Stretching zero-point energy of CuF₂⁻

Consider the 2 bonds of CuF₂⁻, leaving out all other motion: 1 and 2 are Cu–F (1.815 Å, a = 1.95 Å⁻¹). With Δrᵢ a bond's extension and aᵢ its Morse parameter, let xᵢ = aᵢΔrᵢ ∈ ℝ, pᵢ = −i∂/∂xᵢ and yᵢ = 1 − exp(−xᵢ). Wilson's kinetic matrix and B3LYP/def2-TZVPPD force constants, rounded and without couplings under 0.4%, give symmetric matrices g and f. In cm⁻¹, H = p·gp + y·fy, with

p·gp = 4.39(p₁² + p₂²) − 2p₁p₂,
y·fy = 16100(y₁² + y₂²) + 380y₁y₂.

Bound its lowest eigenvalue E. All claims are about this model, not about experiment.

Bounds, including any figure marked "at least" or "at most", are rounded outwards (lower ones down, upper ones up); within lower bounds, ε and d·η/2 are rounded up, and the bonds' energies down, while the full N is shrunk slightly. The percentages below come from the printed numbers.

Uncoupled, each bond would be a Morse oscillator with energy √(gᵢᵢfᵢᵢ) − gᵢᵢ/4, in all 2·264.758 = 529.516. Since |2gᵢⱼpᵢpⱼ| ≤ ε(gᵢᵢpᵢ² + gⱼⱼpⱼ²) for ε = |gᵢⱼ|/√(gᵢᵢgⱼⱼ), and likewise for f, paying for the cross terms leaves the shares (0.772, 0.772) of the gᵢᵢ and (0.988, 0.988) of the fᵢᵢ. So E ≥ 2·231.33 = 462.66, and with one quantum in bond 1 the next level is at least 920.25.

Completing a square with any vector field F(x) gives p·gp ≥ div F − F·g⁻¹F. Take F = N(y − η) for a matrix N with diagonal d, so that div F = Σdᵢ(1 − yᵢ), and put η = f⁻¹d/2. What remains is a quadratic form, and

E ≥ tr N − d·η/2 whenever f − Nᵀg⁻¹N ⪰ 0.

For N = diag(234.9, 234.9) that matrix has the pivots 2840, 26.5, and E ≥ 469.8 − 1.70. The choice N = √(gf) makes the matrix vanish. Its trace is half the sum of the harmonic frequencies 470.0, 585.7, which before their rounding is at least 527.835. It has d = (263.92, 263.92) and η = (0.00810, 0.00810), whose unrounded values give d·η/2 ≤ 2.138. A rounded version that passes the test exactly is N = [263.91, −28.92; −28.92, 263.91], which gives 525.682.

From above, take the product of exp(−bᵢ(1 − mᵢ)xᵢ + bᵢyᵢ), with b = (60.56, 60.56) and means ⟨y⟩ = m = (0.00816, 0.00816). Its energy is 263.69 (kinetic) + 263.68 (variances) + 2.17 (m·fm). Ritz's method multiplies it by polynomials in y. Each distance below is to the best opposite bound, 525.708829 or 525.708928, relative to the anharmonic correction 2.138.

method | bound | distance | time
N diagonal | ≥ 468.10 | 2690% | 20 ms
N full (4 entries) | ≥ 525.697 | 0.56% | 4 ms
degree 0 (1 function) | ≤ 529.6 | 182% | 10 ms
degree 2 (6 functions) | ≤ 525.759 | 2.3% | 10 ms
degree 4 (15 functions) | ≤ 525.7099 | 0.050% | 10 ms
degree 6 (28 functions) | ≤ 525.708928 | 0.0046% | 20 ms

Temple's inequality, with the variance 0.03849 at degree 6 and the next level's bound 920.25, gives E ≥ 525.708829. That beats the full N. So 525.708829 ≤ E ≤ 525.708928 for CuF₂⁻, and the uncoupled value is too high by at least 3.8.

Relative to the diagonal, bonds 1 and 2 are coupled by −0.228 in g and 0.012 in f, and their y's have correlation −0.121 in the Ritz state. Ignoring it costs at most 58 from below (N diagonal) and at most 3.9 from above (a product).

Gaps and ratios use the printed bounds unless stated. Intermediate decimals and uncertified values are each rounded from full precision. The final lower bound is from Temple's inequality. The rounded N that is printed proves less.